The one-dimensional soft-Coulomb model of [Li–H–H]⁺

Four electrons on a continuous line repel by w(r) = 1/√(r² + 2.25), in atomic units. Fixed nuclei of charges 3, 1 and 1 at x = −2.75, −0.25 and 2.75 attract each with v(x) = −3/√((x + 2.75)² + 2.25) − 1/√((x + 0.25)² + 2.25) − 1/√((x − 2.75)² + 2.25). E is the lowest triplet. Nuclear repulsion is not included.

Bounds, including those on v and orbital energies, are rounded outwards (lower ones down, upper ones up). Gaps come from the printed numbers.

Cutting the line at ±15 with Neumann conditions can only lower E, and v ≥ −0.367 outside. With one, two, three or four electrons out there, their repulsion dropped and the rest bounded as below, the energy is at least −4.888 − 0.367 = −5.255, −3.869 − 2 × 0.367 = −4.603, −2.195 − 3 × 0.367 = −3.296 or −4 × 0.367 = −1.468. So a lower bound for |x| < 15 holds on the whole line, up to −5.255.

At the nuclei, v(−2.75) = −2 − 1/√8.5 − 1/√32.5 = −2.518, v(−0.25) = −3/√8.5 − 2/3 − 1/√11.25 = −1.994 and v(2.75) = −3/√32.5 − 1/√11.25 − 2/3 = −1.491. Inside the cuts, orbitals 1 to 5 have energies of at least −2.195, −1.720, −1.401, −1.152, −0.908. Dropping w gives E ≥ −2 × 2.195 − 1.720 − 1.401 = −7.511.

A preliminary trial state gives E ≤ −5.42. Bazley's inequality w ≥ P[P(w + c)⁻¹P]⁻¹P − c holds for any projection P and shift c > 0. If P keeps the orbital products with energy under the cutoff −5.42 + 6c, all others stay at or above −5.42, and a finite matrix gives the bound. Projected singly, the pairs in the orbitals (1,1,2,3), even or odd under exchange, would trade means for harmonic means:
pair | number | ⟨w⟩ | 1/⟨1/(w + 0.05)⟩ − 0.05
(1,1) even | 1 | 0.537 | 0.509
(1,2) odd | 1.5 | 0.424 − 0.060 ≈ 0.364 | 0.336
(1,2) even | 0.5 | 0.424 + 0.060 ≈ 0.484 | 0.437
(1,3) odd | 1.5 | 0.337 − 0.022 ≈ 0.315 | 0.279
(1,3) even | 0.5 | 0.337 + 0.022 ≈ 0.359 | 0.293
(2,3) odd | 1 | 0.360 − 0.072 ≈ 0.288 | 0.246
First order is about −7.511 + 0.537 + 1.5 × 0.364 + 0.5 × 0.484 + 1.5 × 0.315 + 0.5 × 0.359 + 0.288 ≈ −5.246. The cutoff −5.12 keeps 220 triplets and gives −5.434. The best trial state's main configurations in the first eight orbitals have these uncertified weights.
orbitals | energy | in that matrix's lowest state | in the best trial state
(1,1,2,3) | −2 × 2.195 − 1.720 − 1.401 = −7.511 | 0.6277 | 0.6257
(1,1,2,4) | −2 × 2.195 − 1.720 − 1.152 = −7.262 | 0.1726 | 0.1721
(1,1,2,5) | −2 × 2.195 − 1.720 − 0.908 = −7.018 | 0.1154 | 0.1159
(1,1,3,4) | −2 × 2.195 − 1.401 − 1.152 = −6.943 | 0.0270 | 0.0272
(1,2,3,4) | −2.195 − 1.720 − 1.401 − 1.152 = −6.468 | 0.0185 | 0.0193
(1,1,3,5) | −2 × 2.195 − 1.401 − 0.908 = −6.699 | 0.0118 | 0.0122
(1,1,4,5) | −2 × 2.195 − 1.152 − 0.908 = −6.450 | 0.0067 | 0.0069
all others | – | 0.0203 | 0.0207

Rayleigh–Ritz with walls at ±15 gives upper bounds, and gaps are relative to w's effect, 2.08.
c | cutoff | Neumann states | lower | upper | gap | time
0.05 | −5.12 | 220 | −5.4336 | −5.4291 | 0.22% | 0.12 s
0.2 | −4.22 | 801 | −5.4308 | −5.4295 | 0.063% | 0.43 s
So −5.4308 ≤ E ≤ −5.4295. The trial state has ⟨Σw⟩ ≈ 1.91 and largest natural occupations 1.989, 0.999, 0.996, 0.012, with 2.10, 0.98 and 0.92 electrons nearest to x = −2.75, −0.25 and 2.75.

Moving the three nuclei gives:
spacings | nuclear repulsion | that plus E
1.5, 2 | 3w(1.5) + w(2) + 3w(3.5) = 2.6021 | [−3.2999, −3.2985]
2, 2.5 | 3w(2) + w(2.5) + 3w(4.5) = 2.1755 | [−3.4774, −3.4754]
2.5, 3 | 3w(2.5) + w(3) + 3w(5.5) = 1.85337 | [−3.5775, −3.5761]
3, 3.5 | 3w(3) + w(3.5) + 3w(6.5) = 1.6068 | [−3.6322, −3.6303]
4, 4.5 | 3w(4) + w(4.5) + 3w(8.5) = 1.2606 | [−3.6731, −3.6702]
The total falls at each step outwards.